A sum of squares for two coupled anharmonic coordinates

(a) A particle in two dimensions has H = −∇² + V with V = x⁴/2 + y⁴/2 + xy²/4 (ħ²/2m = 1). E₀ is its lowest energy. Enclose E₀ between a sum of squares and a Gaussian.
(b) As in (a), with V = 4x⁴ + y⁴/2 + xy²/4.
(c) As in (a), with V = 9x⁴ + y⁴/2 + xy²/4.

Bounds are rounded outwards (lower ones down, upper ones up). Gaps and percentages come from the rounded numbers as printed.

(a) For any real vector field W, H = ΣAᵢ†Aᵢ + U with Aᵢ = ∂ᵢ + Wᵢ and U = V + div W − |W|². So E₀ ≥ min U.

W = (2x/3, 2y/3) has div W = 4/3 and |W|² = 4x²/9 + 4y²/9, so
  U = x⁴/2 + y⁴/2 + xy²/4 − 4x²/9 − 4y²/9 + 4/3
    = (1/2)(x² − 11/18)² + (1/2)(y² + x/4 − 4/9)² + (13/96)(x + 16/39)² + 8635/8424
and E₀ ≥ 8635/8424 > 1.02.

W = (2x/3 + 1/12, 2y/3) has div W = 4/3 and |W|² = 4x²/9 + 4y²/9 + x/9 + 1/144, so
  U = x⁴/2 + y⁴/2 + xy²/4 − 4x²/9 − 4y²/9 − x/9 + 191/144
    = (1/2)(x² − 49/90)² + (1/2)(y² + x/4 − 4/9)² + 11x²/160 + 34973/32400
and E₀ ≥ 34973/32400 > 1.07.

W = (y²/10 + 4x/5, 4y/5) has div W = 8/5 and |W|² = y⁴/100 + 4xy²/25 + 16x²/25 + 16y²/25, so
  U = x⁴/2 + 49y⁴/100 + 9xy²/100 − 16x²/25 − 16y²/25 + 8/5
    = (1/2)(x² − y²/20 − 69/100)² + (391/800)(y² − 4x/391 − 63/85)² + (1/20)(xy + y)² + (1953/39100)(x − 23/310)² + 338887/310000
and E₀ ≥ 338887/310000 > 1.09.

Upper bound. Let ψ² be Gaussian with variances (α, β) and mean (x₀, 0), so that its kinetic energy is 1/(4α) + 1/(4β). Here ⟨V⟩ = x₀⁴/2 + 3x₀²α + 3α²/2 + 3β²/2 + x₀β/4. With α = 1/2, β = 1/2 and x₀ = 0, E₀ ≤ (1/2 + 1/2) + (3/8 + 3/8) = 7/4 = 1.75.

So 1.09 ≤ E₀ ≤ 1.75, a gap of 39% of the zero-point energy (1.68). Numerically (uncertified) E₀ ≈ 1.679. On the same scale the lower bounds 1.02, 1.07 and 1.09 miss it by 39%, 36% and 35%, and the upper by 4.2%.

(b) W = (x, y) has div W = 2 and |W|² = x² + y², so
  U = 4x⁴ + y⁴/2 + xy²/4 − x² − y² + 2
    = 4(x² − 1/4)² + (1/2)(y² + x/4 − 1)² + (31/32)(x + 4/31)² + 153/124
and E₀ ≥ 153/124 > 1.23.

W = (5x/3, 2y/3) has div W = 7/3 and |W|² = 25x²/9 + 4y²/9, so
  U = 4x⁴ + y⁴/2 + xy²/4 − 25x²/9 − 4y²/9 + 7/3
    = 4(x² − 7/18)² + (1/2)(y² + x/4 − 4/9)² + (29/96)(x + 16/87)² + 1268/783
and E₀ ≥ 1268/783 > 1.61.

W = (5x/3 + 1/30, 2y/3) has div W = 7/3 and |W|² = 25x²/9 + 4y²/9 + x/9 + 1/900, so
  U = 4x⁴ + y⁴/2 + xy²/4 − 25x²/9 − 4y²/9 − x/9 + 2099/900
    = 4(x² − 67/180)² + (1/2)(y² + x/4 − 4/9)² + 27x²/160 + 2267/1350
and E₀ ≥ 2267/1350 > 1.67.

Upper bound. Here ⟨V⟩ = 4x₀⁴ + 24x₀²α + 12α² + 3β²/2 + x₀β/4. With α = 1/5, β = 2/5 and x₀ = 0, E₀ ≤ (5/4 + 5/8) + (12/25 + 6/25) = 519/200 < 2.60.

So 1.67 ≤ E₀ ≤ 2.60, a gap of 37% of the zero-point energy (2.52). Numerically (uncertified) E₀ ≈ 2.524. On the same scale the lower bounds 1.23, 1.61 and 1.67 miss it by 51%, 36% and 34%, and the upper by 3.0%.

(c) W = (x, y) has div W = 2 and |W|² = x² + y², so
  U = 9x⁴ + y⁴/2 + xy²/4 − x² − y² + 2
    = 9(x² − 1/9)² + (1/2)(y² + x/4 − 1)² + (31/32)(x + 4/31)² + 383/279
and E₀ ≥ 383/279 > 1.37.

W = (2x, y/2) has div W = 5/2 and |W|² = 4x² + y²/4, so
  U = 9x⁴ + y⁴/2 + xy²/4 − 4x² − y²/4 + 5/2
    = 9(x² − 1/4)² + (1/2)(y² + x/4 − 1/4)² + (15/32)(x + 1/15)² + 457/240
and E₀ ≥ 457/240 > 1.90.

W = (2x, 2y/3) has div W = 8/3 and |W|² = 4x² + 4y²/9, so
  U = 9x⁴ + y⁴/2 + xy²/4 − 4x² − 4y²/9 + 8/3
    = 9(x² − 13/54)² + (1/2)(y² + x/4 − 4/9)² + (29/96)(x + 16/87)² + 6377/3132
and E₀ ≥ 6377/3132 > 2.03.

Upper bound. Here ⟨V⟩ = 9x₀⁴ + 54x₀²α + 27α² + 3β²/2 + x₀β/4. With α = 1/6, β = 1/2 and x₀ = 0, E₀ ≤ (3/2 + 1/2) + (3/4 + 3/8) = 25/8 < 3.13.

So 2.03 ≤ E₀ ≤ 3.13, a gap of 36% of the zero-point energy (3.05). Numerically (uncertified) E₀ ≈ 3.047. On the same scale the lower bounds 1.37, 1.90 and 2.03 miss it by 55%, 38% and 33%, and the upper by 2.7%.